Weighted cluster bounds for the site-dependent Hubbard model on the dimerized chain at n = 5/8

Spin-½ electrons move on an infinite one-dimensional lattice with sites A and B in each cell. Each cell's bonds, with the far end's cell offset in brackets, are of two types:
  α (strong): A–B, with t = 1
  β (weak): B–A(1), with t = 0.8
Each site has two bonds.

  H = −Σ_bonds t T_ij + Σ_sites U d_i,

with T_ij = Σ_σ (c†_iσ c_jσ + h.c.), n_i = n_i↑ + n_i↓ and d_i = n_i↑ n_i↓. Here U = 0 on A; U = 4 on B. There are n = 5/8 electrons per site, or 5/4 per cell, and e is the ground-state energy per site. How well do clusters of 2 to 8 sites, and stars, bound e from below?

Bounds are rounded outwards (lower ones down, upper ones up), and levels are rounded down unless marked “about”. Unless stated otherwise, gaps and percentages come from the printed numbers.

Single bonds. Sharing each site's terms equally among its bonds writes H − μ Σ n_i, with μ = −1.4, as a sum of two-site operators h.
  α, 1 per cell (1 = A, 2 = B): h = −T_12 + 2 d_2 + 0.7(n_1 + n_2). Its covalent and two ionic singlets form [[1.4, −√2, −√2], [−√2, 1.4, 0], [−√2, 0, 3.4]]. With N = 0 to 4 electrons the lowest levels are 0, −0.3, −0.3093, 3.1 − √2 ≥ 1.6857 and 4.8.
  β, 1 per cell (1 = B, 2 = A): h = −0.8 T_12 + 2 d_1 + 0.7(n_1 + n_2). Its covalent and two ionic singlets form [[1.4, −0.8√2, −0.8√2], [−0.8√2, 3.4, 0], [−0.8√2, 0, 1.4]]. The levels are 0, −0.1, 0.0608, 3.1 − 0.2√41 ≥ 1.8193 and 4.8.
A cell has ⟨Σ n_i⟩ = 1.25, so e ≥ [−0.3093 − 0.1 − 1.4 × 1.25]/2 ≥ −1.0797.

Stars. Give each site its own terms, with μ = −0.4, and half of each of its bonds. Its neighbours then enter through a single orbital 2, with hopping ½√(Σt²).
  A: Σt² = 1² + 0.8², so h = −√0.41 T_12 + 0.4 n_1, with lowest levels 0, 0.2 − 0.3√5 ≥ −0.4709, 0.4 − 0.6√5 ≥ −0.9417, 0.6 − 0.3√5 ≥ −0.0709 and 0.8 for N = 0 to 4.
  B: Σt² = 1² + 0.8², so h = −√0.41 T_12 + 4 d_1 + 0.4 n_1, with lowest levels 0, 0.2 − 0.3√5 ≥ −0.4709, −0.7878, 2.6 − 0.5√21 ≥ 0.3087 and 4.8 for N = 0 to 4.
So e ≥ [−0.9417 − 0.7878 − 0.4 × 1.25]/2 ≥ −1.1148.

Upper bounds come from trial states. Uncorrelated sites, filled at random so as to minimize just the on-site terms, have energy 0. A Hartree–Fock state with no appreciable local spins and about equal densities on equivalent sites gives e ≤ −0.8168. Matrix-product states of bond dimension 16, 40 and 100 give e ≤ −0.8555, −0.8585 and −0.8591. A gap is the distance from a lower bound to −0.8591, relative to the energy 0.8591 gained over the uncorrelated sites.

Anderson's clusters. Averaging a ground state over the lattice's symmetries keeps its energy and gives equivalent terms equal means. So if a cluster operator h has the same total coefficient, for each type of term, as one cell of H − μ Σ n_i, then 2e − 1.25μ = ⟨h⟩, which is at least the lowest level λ of h over all sectors of particle number and Sᶻ. Each bound has its own best μ, and a cluster's means refer to a mixture of the lowest states of h with the right density. The table gives the lower bound on e when each total is shared equally, and when the shares are optimized. Sites are named by position, so B1 is site B of cell 1.
row | sites | bonds | largest sector | equal weights | optimized | gap | seconds
(a) | A0 B0 A1 | 1α 1β | 9 | −1.0230 | −1.0165 | 18% | <0.1
(b) | A0 B0 A1 B1 | 2α 1β | 36 | −0.9864 | −0.9266 | 7.9% | <0.1
(c) | A0 B0 A1 B1 A2 | 2α 2β | 100 | −0.9137 | −0.8976 | 4.5% | 0.1
(d) | A0 B0 A1 B1 A2 B2 | 3α 2β | 400 | −0.9445 | −0.8944 | 4.1% | 0.5
(e) | A0 B0 A1 B1 A2 B2 A3 | 3α 3β | 1225 | −0.9055 | −0.8823 | 2.7% | 2
(f) | A0 B0 A1 B1 A2 B2 A3 B3 | 4α 3β | 4900 | −0.9086 | −0.8771 | 2.1% | 30
With equal weights (d) and (f) each lose to some smaller cluster. Optimized, (c) with 5 sites beats every equal-weight row.

Number the sites as listed, from 1. Row (a) has bonds α 12, β 23. Its optimized weights, at μ = −1.42, round to
  h = −T_12 − 0.8 T_23 + 4 d_2 + 0.79 n_1 + 0.63 n_3 + 1.42 n_2.
With 0, 1, 2, … electrons the lowest levels are about 0.00, −0.257, −0.258, 0.44, 1.14, 3.93, 9.68. The proved minimum gives e ≥ [−0.2579 − 1.42 × 1.25]/2 ≥ −1.0165.

Row (c) has bonds α 12 34, β 23 45. Its optimized weights, at μ = −0.78, round to
  h = −0.4 T_12 − 0.6 T_34 − 0.51 T_23 − 0.29 T_45 + 2.02 d_2 + 1.98 d_4 + 0.18 n_1 + 0.49 n_3 + 0.11 n_5 + 0.39 n_2 + 0.39 n_4.
The levels are about 0.00, −0.46, −0.802, −0.820, −0.820, −0.61, −0.41, 0.51, 1.89, 4.40, 7.12. The proved minimum gives e ≥ [−0.8202 − 0.78 × 1.25]/2 = −0.8976.

Row (d) has bonds α 12 34 56, β 23 45. Its optimized weights, at μ = −0.85, round to
  h = −0.28 T_12 − 0.6 T_34 − 0.12 T_56 − 0.41 T_23 − 0.39 T_45 + 1.53 d_2 + 2.24 d_4 + 0.23 d_6 + 0.15 n_1 + 0.46 n_3 + 0.24 n_5 + 0.32 n_2 + 0.46 n_4 + 0.07 n_6.
The levels are about 0.00, −0.41, −0.698, −0.726, −0.727, −0.61, −0.44, −0.11, 0.26, 1.08, 2.43, 4.49, 7.40. The proved minimum gives e ≥ [−0.7266 − 0.85 × 1.25]/2 ≥ −0.8946. A separate certificate, not shown, has less rounded coefficients, and its own minimum over all particle numbers gives −0.8944.

Row (e) has bonds α 12 34 56, β 23 45 67. In its certificate, at μ = −0.66, h is the sum over rows of the coefficient times the average of the operators.
operators | equal share | mean at equal shares (uncertified) | optimized coefficient, rounded
T_ij on α bonds, total −1:
  T_12 | 1/3 | 1.12 | −0.17
  T_34 | 1/3 | 1.06 | −0.51
  T_56 | 1/3 | 1.27 | −0.32
T_ij on β bonds, total −0.8:
  T_23 | 1/3 | 1.08 | −0.26
  T_45 | 1/3 | 0.91 | −0.41
  T_67 | 1/3 | 0.89 | −0.13
d_i on B, total 4:
  d_2 | 1/3 | 0.03 | 0.95
  d_4 | 1/3 | 0.02 | 2.04
  d_6 | 1/3 | 0.03 | 1.01
n_i on A, total 0.66:
  n_1 | 1/4 | 0.68 | 0.05
  n_3 | 1/4 | 0.87 | 0.31
  n_5 | 1/4 | 0.91 | 0.28
  n_7 | 1/4 | 0.43 | 0.02
n_i on B, total 0.66:
  n_2 | 1/3 | 0.55 | 0.15
  n_4 | 1/3 | 0.49 | 0.35
  n_6 | 1/3 | 0.55 | 0.16
The levels are about 0.00, −0.42, −0.73, −0.86, −0.939, −0.941, −0.939, −0.83, −0.70, −0.25, 0.37, 1.42, 2.64, 4.06, 6.64. The proved minimum gives e ≥ [−0.9406 − 0.66 × 1.25]/2 = −0.8828. A separate certificate with less rounded coefficients gives −0.8823. Equal weights let ⟨n_5⟩ exceed ⟨n_7⟩ by 0.48, and the optimum brings both to about 0.74.

Reweighting (e) gains 0.0232, or 50% of its gap at equal weights. By the unrounded bounds of separate runs, reweighting only n_i gives 48% of that gain, only T_ij gives 19% and only d_i gives 2%. Reweighting all but n_i gives 20%, all but T_ij gives 49% and all but d_i gives 92%.

The gap 0.0232 of (e) splits among the terms of H by the difference of their uncertified means:
term | coefficient per site | mean in the bound | in the best trial state | part of the gap
T_ij on α bonds | −0.5 | 1.0707 | 1.0487 | 0.011
T_ij on β bonds | −0.4 | 0.9852 | 0.9480 | 0.015
d_i on B | 2 | 0.0236 | 0.0222 | −0.003

Result: −0.8771 ≤ e ≤ −0.8591, a gap of 2.1%. The lower bound comes from row (f), by a separate certificate that is not shown. The best mean-field energy found, −0.8168, is too high by 0.0423 to 0.0603.